Is the ground state in a magnetic field rotationally symmetric?

(a) A particle in the plane has H = −∇² − BL + B²r²/4 + v, with L its angular momentum, B = 3 and v = r⁴/2 + 4/r². Let E(m) be its lowest energy with L = m. Without a field the ground state has m = 0. Prove or refute that it still has.
(b) As in (a), with B = 4.

Bounds are rounded outwards (lower ones down, upper ones up). Differences and percentages come from the rounded numbers as printed.

(a) For ψ = rᵐe^(imθ)f(r) with m ≥ 0, f is a radial function in 2m + 2 dimensions with V = v + B²r²/4 − mB, and E(−m) = E(m) + 2mB.

For m = 2, V = r⁴/2 + 9r²/4 − 6 + 4/r². Take f = φ = r^(3/2) e^(−5r²/4), so that f′/φ = 3/(2r) − 5r/2. Averaging over the normalized φ², ⟨rⁿ⁺²⟩/⟨rⁿ⟩ = (n + 9)/5, so ⟨1/r²⟩ = 5/7, ⟨r²⟩ = 9/5 and ⟨r⁴⟩ = 99/25. Then
  kinetic = ⟨25r²/4 − 15/2 + 9/(4r²)⟩ = 45/4 − 15/2 + 45/28 = 75/14
  potential = ⟨r⁴/2 + 9r²/4 − 6 + 4/r²⟩ = 99/50 + 81/20 − 6 + 20/7 = 2021/700
and E(2) ≤ 75/14 + 2021/700 = 5771/700 < 8.25.

For m = 0, V = r⁴/2 + 9r²/4 + 4/r². For real W(r), integrating ‖ψ′ + Wψ‖² by parts gives H = A†A + U, with A = d/dr + W and U = V + div W − W², where div W = W′ + W/r (it is enough to treat ψ that vanish near r = 0). As A†A ≥ 0, E(0) ≥ inf U, and a number lies under U if the difference can be written with no negative term. With W = br + a/r, U = r⁴/2 + (9/4 − b²)r² + 2b − 2ab + (4 − a²)/r², and inf U is largest near a = −2.00 and b = 1.95. For W = 2r − 2/r,
  div W = 4 and W² = 4r² − 8 + 4/r²
  U = r⁴/2 − 7r²/4 + 12
  U − 335/32 = r⁴/2 − 7r²/4 + 49/32 = (1/2)(r² − 7/4)² ≥ 0
so E(0) ≥ 335/32 > 10.46.

So the claim is false. Uncertified, the levels for m = 0 to 4 are 10.853, 8.796, 8.213, 8.482 and 9.250. The proved E(0) − E(2) ≥ 10.46 − 8.25 = 2.21 is 84% of the numerical difference.

(b) For m = 3, V = r⁴/2 + 4r² − 12 + 4/r². Take f = φ = √r·e^(−5r²/4), so that f′/φ = 1/(2r) − 5r/2. Averaging over the normalized φ², ⟨rⁿ⁺²⟩/⟨rⁿ⟩ = (n + 9)/5, so ⟨1/r²⟩ = 5/7, ⟨r²⟩ = 9/5 and ⟨r⁴⟩ = 99/25. Then
  kinetic = ⟨25r²/4 − 5/2 + 1/(4r²)⟩ = 45/4 − 5/2 + 5/28 = 125/14
  potential = ⟨r⁴/2 + 4r² − 12 + 4/r²⟩ = 99/50 + 36/5 − 12 + 20/7 = 13/350
and E(3) ≤ 125/14 + 13/350 = 1569/175 < 8.97.

For m = 0, V = r⁴/2 + 4r² + 4/r². With W = ar², U = (1/2 − a²)r⁴ + 4r² + 3ar + 4/r², and inf U is largest near a = 0.707. For W = r²/2,
  div W = 3r/2 and W² = r⁴/4
  U = r⁴/4 + 4r² + 3r/2 + 4/r²
  r²(U − 28/3) = r⁶/4 + 4r⁴ + 3r³/2 − 28r²/3 + 4 = (r − 1)²(r⁴/4 + r³/2 + 19r²/4 + 21r/2 + 1/4) + (20/3)(r − 3/4)² ≥ 0
so E(0) ≥ 28/3 > 9.33.

So the claim is false. Uncertified, the levels for m = 0 to 5 are 13.232, 10.340, 9.158, 8.933, 9.243 and 9.891. The proved E(0) − E(3) ≥ 9.33 − 8.97 = 0.36 is 8.4% of the numerical difference.